Twelve strictly correlated dipoles in a dome-shaped dot

In the continuous plane, twelve dipoles have a density ρ ∝ (1 − r²/4)³ for r < 2. Pairs at distance d repel with w = 1/d³. V is the least mean repulsion of any plan, a joint distribution of the 12 positions with density ρ.

Bounds on V are rounded outwards (lower ones down, upper ones up), and percentages come from the printed numbers unless stated otherwise.

A first bound uses only ∫r²ρ = 12·0.8 = 9.6. As Σ_{i<j} d² = 12Σ|r_i|² − |Σr_i|², the mean d² of the 66 pairs is at most (2/11)·9.6 ≈ 1.745, and since w is falling and convex in d², V is at least 66 times w at that d²: V ≥ 28.6.

Upper bounds. The mean number N(r) within r is 1, 2, … at r = 0.293, 0.422, 0.527, 0.621, 0.710, 0.798, 0.887, 0.980, 1.08, 1.20, 1.36. Cut ρ into 2400 thin annuli of equal weight, deal them into 200 equally likely configurations, optimize each one's angles and rotate it at random. Placing dipoles at N(r) = t, 1 + t, 2 + t, … for 0 < t < 1 gives V ≤ 101.47, the zigzag t, 2 − t, 2 + t, 4 − t, 4 + t, … gives 99.64, and annealing the deal gives 98.72 (9 s).

Lower bounds. Suppose w ≥ g = u(r) + u(r′) + Σ_{l≤L} K_l(r, r′) cos lθ at all radii and mutual angles θ, where each kernel K_l is positive semidefinite. Summed over all pairs and self-pairs, its term is a sum of squared multipole moments, which average at least those of ρ (zero for l > 0). So V ≥ 11∫ρu + ½∬ρρK₀ − ½Σ∫ρK_l(r, r). A semidefinite program finds g in 20 radial splines, and interval arithmetic checks it everywhere, lowering it slightly where needed. Gaps to the best plan are relative to its repulsion:
L | unknowns | V ≥ | gap | time | g at r = r′ = 0.8
0 | 210 | 33.60 | 66% | 4 s | 0.244
1 | 420 | 63.49 | 36% | 8 s | 0.669 + 0.721 cos θ
2 | 630 | 81.81 | 17% | 8 s | 1.269 + 1.789 cos θ + 0.764 cos 2θ
3 | 840 | 91.97 | 6.8% | 8 s | 1.940 + 2.954 cos θ + 1.631 cos 2θ + 0.648 cos 3θ
4 | 1050 | 96.21 | 2.5% | 9 s | 2.537 + 3.938 cos θ + 2.433 cos 2θ + 1.208 cos 3θ + 0.421 cos 4θ
6 | 1470 | 97.72 | 1.0% | 19 s | 3.014 + 4.702 cos θ + 3.074 cos 2θ + 1.709 cos 3θ + 0.780 cos 4θ + 0.256 cos 5θ + 0.041 cos 6θ
8 | 1890 | 97.73 | 1.0% | 25 s | 2.997 + 4.675 cos θ + 3.055 cos 2θ + 1.692 cos 3θ + 0.767 cos 4θ + 0.248 cos 5θ + 0.036 cos 6θ + 0.001 cos 7θ + 0.004 cos 8θ
12 | 2730 | 97.76 | 0.97% | 49 s | 2.994 + 4.651 cos θ + 3.021 cos 2θ + 1.674 cos 3θ + 0.765 cos 4θ + 0.255 cos 5θ + 0.045 cos 6θ + 0.002 cos 7θ + 0.008 cos 8θ + 0.016 cos 9θ + 0.010 cos 10θ + 0.002 cos 11θ
Terms of g under 0.0005 in size are left out.

So 97.76 ≤ V ≤ 98.72. What follows is uncertified. In the best plan, multipole fluctuations account for 4% of the unrounded gap (l = 0), 12% (l = 1), 7% (l = 2), 6% (l = 3), 4% (l = 4) and 2% (l = 6). The rest is any other l, w − g on the plan's pairs, and discretization.

The bound's derivative approximates the Kantorovich potential v = δV/δρ; a trap −v would balance the repulsion. The last three columns are averages over the best plan, for a dipole at r and for the count within r:
r | N(r) | ρ | v − v(1.6) | outward force | distance to nearest neighbour | count's variance
0.13 | 0.20 | 3.8 | 43.7 | 18 | 0.55 | 0.16
0.23 | 0.62 | 3.7 | 41.7 | 26 | 0.55 | 0.24
0.4 | 1.81 | 3.4 | 36.1 | 42 | 0.54 | 0.40
0.53 | 3.03 | 3.1 | 30.5 | 46 | 0.55 | 0.12
0.64 | 4.21 | 2.8 | 25.4 | 47 | 0.56 | 0.60
0.75 | 5.45 | 2.4 | 20.3 | 45 | 0.59 | 0.40
0.85 | 6.59 | 2.1 | 16.0 | 40 | 0.63 | 0.36
0.96 | 7.79 | 1.7 | 11.9 | 34 | 0.65 | 0.22
1.1 | 9.16 | 1.3 | 7.71 | 26 | 0.70 | 0.54
1.2 | 9.99 | 1.0 | 5.37 | 21 | 0.74 | 0.43
1.5 | 11.56 | 0.32 | 0.894 | 11 | 0.85 | 0.25
1.6 | 11.80 | 0.18 | 0 | 8.0 | 0.99 | 0.16

How closely the rounded series for g follow w at r = r′ = 0.8 (rounded and not yet lowered, they can slightly exceed it):
θ | w | L = 1 | L = 2 | L = 4 | L = 12
15° | 109.786 | 1.365 | 3.659 | 9.513 | 11.709
30° | 14.082 | 1.293 | 3.200 | 6.953 | 7.885
45° | 4.356 | 1.179 | 2.534 | 4.046 | 4.173
60° | 1.953 | 1.030 | 1.782 | 1.871 | 1.902
75° | 1.082 | 0.856 | 1.070 | 0.806 | 1.040
90° | 0.691 | 0.669 | 0.505 | 0.525 | 0.691
105° | 0.489 | 0.482 | 0.144 | 0.475 | 0.490
120° | 0.376 | 0.309 | −0.008 | 0.349 | 0.372
150° | 0.271 | 0.045 | 0.102 | 0.133 | 0.271
180° | 0.244 | −0.052 | 0.244 | 0.245 | 0.243

Each program's dual is a relaxed pair distribution. In any plan 12 + 2⟨Σ_{i<j} cos lθ⟩ is a mean square, but these distributions need to keep it nonnegative only for l ≤ L:
l | L = 1 | L = 2 | L = 4 | L = 12 | plan
1 | 0.7 | 0.1 | 0.2 | 0.4 | 0.4
2 | −114 | 1.6 | 0.4 | 0.4 | 0.6
3 | 41 | −100 | 2.6 | 0.8 | 1.8
4 | 128 | 52 | 6 | 8 | 5
5 | −35 | 18 | −51 | 4 | 6
6 | −86 | 98 | 69 | 2.1 | 3

Some of the plan's configurations, as radii and angles from the outermost, with their repulsion before rounding:
1.4 at 0°, 1.2 at 122°, 1.2 at 308°, 1.1 at 188°, 1.0 at 249°, 0.86 at 41°, 0.64 at 88°, 0.60 at 351°, 0.58 at 150°, 0.51 at 286°, 0.48 at 215°, 0.093 at 54°: repulsion 97.9
1.4 at 0°, 1.2 at 75°, 1.2 at 285°, 1.1 at 180°, 0.92 at 135°, 0.92 at 226°, 0.71 at 32°, 0.70 at 329°, 0.51 at 94°, 0.50 at 266°, 0.39 at 180°, 0.16 at 1°: repulsion 99.4
1.6 at 0°, 1.3 at 134°, 1.2 at 301°, 0.96 at 242°, 0.95 at 187°, 0.83 at 38°, 0.80 at 87°, 0.66 at 347°, 0.54 at 138°, 0.49 at 288°, 0.37 at 212°, 0.21 at 47°: repulsion 97.5
1.5 at 0°, 1.4 at 140°, 1.1 at 308°, 0.99 at 203°, 0.90 at 52°, 0.82 at 256°, 0.78 at 100°, 0.68 at 3°, 0.65 at 152°, 0.40 at 305°, 0.34 at 212°, 0.24 at 68°: repulsion 98.5
1.5 at 0°, 1.1 at 175°, 1.1 at 221°, 1.0 at 98°, 0.93 at 314°, 0.91 at 52°, 0.74 at 263°, 0.66 at 139°, 0.66 at 6°, 0.39 at 200°, 0.31 at 78°, 0.28 at 307°: repulsion 101